Bounds on the spread of a π₁ hole in benzonitrile

Benzonitrile, C₇H₅N, is the planar ring C(CN)–CH–CH–CH–CH–CH, numbered 1 to 6 in that order, with C7–N8 on C1. The ring atoms lie on a circle in the yz plane, with z pointing from its centre to C1 and numbers increasing from +z towards +y, and outside bonds are radial. Its bonds, and their symmetric copies, are C1–C2 = 1.41, C2–C3 = 1.40, C3–C4 = 1.40, C1–C7 = 1.44, C7–N8 = 1.16 and C–H = 1.09 Å. Ĥ is the Coulomb Hamiltonian of 8 π electrons (46 more are frozen) in 8 orbitals: π₁² π₂² π₃² π₄² of Hartree–Fock (RHF) in cc-pVDZ, and the 4 virtual π combinations closest to the STO-3G space. Its rounded integrals define a finite-basis problem, not the continuum one. Energies are in eV, with totals counted from E(RHF) = −322.461 Eh. The Fock levels are π₁ −14.91 (24% on C1), π₂ −13.00 (34% on N8), π₃ −9.85, π₄ −9.66 (29% on C1), π₅ 4.50 (26% on C4), π₆ 5.76, π₇ 9.49 (31% on C7) and π₈ 12.64 (23% on C1). Percentages are uncertified weights of orbitals on atoms and, below, of vectors in excitations i → a of the RHF determinant (only the largest are listed).

ψ is the lowest of 924 ¹A₁ states (in C₂v). An electron is suddenly removed from π₁. Bound the probability F(t) that the ion is left less than t above ψ, from k Lanczos steps on the normalized hole state. Their diagonal and off-diagonal elements a_k and b_k are fixed by its first 2k energy moments (ψ comes from an untimed, verified diagonalization). Bounds are rounded outwards. Widths are taken from the printed bounds; other table entries, intermediate steps and diagnostics use unrounded values.

The π₁ spin orbital has occupation 0.9820, and its hole spreads over 1204 ²B₁ states with mean a₁ = 15.276, against Koopmans' 14.91. The variance, b₁² = 3.020², is 22% π₃ π₄ → π₆, 17% π₂ π₄ → π₅ and 12% π₃² → π₅. By Cantelli, F(11) ≤ 3.020²/(3.020² + 4.276²) ≈ 0.333 and F(23) ≥ 7.724²/(3.020² + 7.724²) ≈ 0.867.

With a₂ = 22.659 and b₂ = 7.254, the orthonormal polynomials at t = 17 are p₁ = 1.724/3.020 = 0.5709 and p₂ = (−5.659×0.5709 − 3.020)/7.254 = −0.8617. So a line at 17 can hold at most 1/(1 + 0.5709² + 0.8617²) ≈ 0.484. It does so when the Lanczos matrix is extended to 3×3 with the diagonal element 17 − 7.254×0.5709/(−0.8617) ≈ 21.8, which gives the rounded weights 0.4935 at 12.9, 0.4834 at 17 and 0.0231 at 29.8. By the Chebyshev–Markov–Stieltjes inequalities, its weight below t, without and with that line, encloses the true one: F(17) is in [0.493, 0.977]. No gap is needed.

The chain goes on with (a, b) = (31.4, 8.1), (38.4, 12.9), …, and 32 steps take 64 ms. The table bounds F(t), and its last row the most that any cell of a fine partition of the energy axis can hold:
t | k = 1 | k = 2 | k = 4 | k = 8 | k = 16 | k = 32
11 | [0, 0.333] | [0, 0.155] | [0, 0.019] | [0, 0.006] | [0, 0.003] | [0, 0.001]
13 | [0, 0.638] | [0, 0.524] | [0, 0.313] | [0, 0.236] | [0.004, 0.141] | [0.050, 0.052]
14 | [0, 0.849] | [0, 0.844] | [0.065, 0.784] | [0.160, 0.758] | [0.324, 0.744] | [0.736, 0.737]
15 | [0, 0.992] | [0.050, 0.952] | [0.467, 0.813] | [0.562, 0.779] | [0.708, 0.746] | [0.736, 0.737]
16 | [0.054, 1] | [0.284, 0.968] | [0.605, 0.844] | [0.661, 0.799] | [0.729, 0.750] | [0.738, 0.741]
17 | [0.245, 1] | [0.493, 0.977] | [0.660, 0.887] | [0.698, 0.830] | [0.734, 0.760] | [0.740, 0.742]
19 | [0.603, 1] | [0.711, 0.990] | [0.724, 0.985] | [0.739, 0.973] | [0.745, 0.966] | [0.806, 0.931]
23 | [0.867, 1] | [0.868, 1] | [0.939, 0.996] | [0.964, 0.992] | [0.972, 0.990] | [0.976, 0.988]
any one line | ≤ 1 | ≤ 0.93 | ≤ 0.77 | ≤ 0.72 | ≤ 0.70 | ≤ 0.69

Diagonalization (uncertified) finds the main lines 0.051 at 12.42 (70% π₂ hole), 0.69 at 13.78 (64% π₁ hole), 0.10 at 18.71 (22% π₂ π₄ → π₅) and 0.053 at 19.67 (14% π₁ π₄ → π₅). The widest interval left, at t = 19, is 0.29 eV from the line at 18.71. By k = 32, at least 31% of the π₁ hole is provably outside its strongest line.

For each hole, the same bounds on F at a window's two ends bound the weight in it:
hole | occupation | a₁ | b₁ | k | heaviest Ritz line | window | weight in it
π₁ | 0.982 | 15.28 | 3.02 | 32 | 0.685 at 13.78 | 12 to 16 | [0.738, 0.741]
π₂ | 0.974 | 13.63 | 2.73 | 32 | 0.756 at 12.42 | 10 to 14 | [0.824, 0.826]
π₃ | 0.961 | 10.52 | 2.97 | 32 | 0.942 at 9.82 | 8 to 12 | [0.941, 0.943]
π₄ | 0.958 | 10.42 | 3.23 | 32 | 0.940 at 9.64 | 8 to 12 | [0.939, 0.940]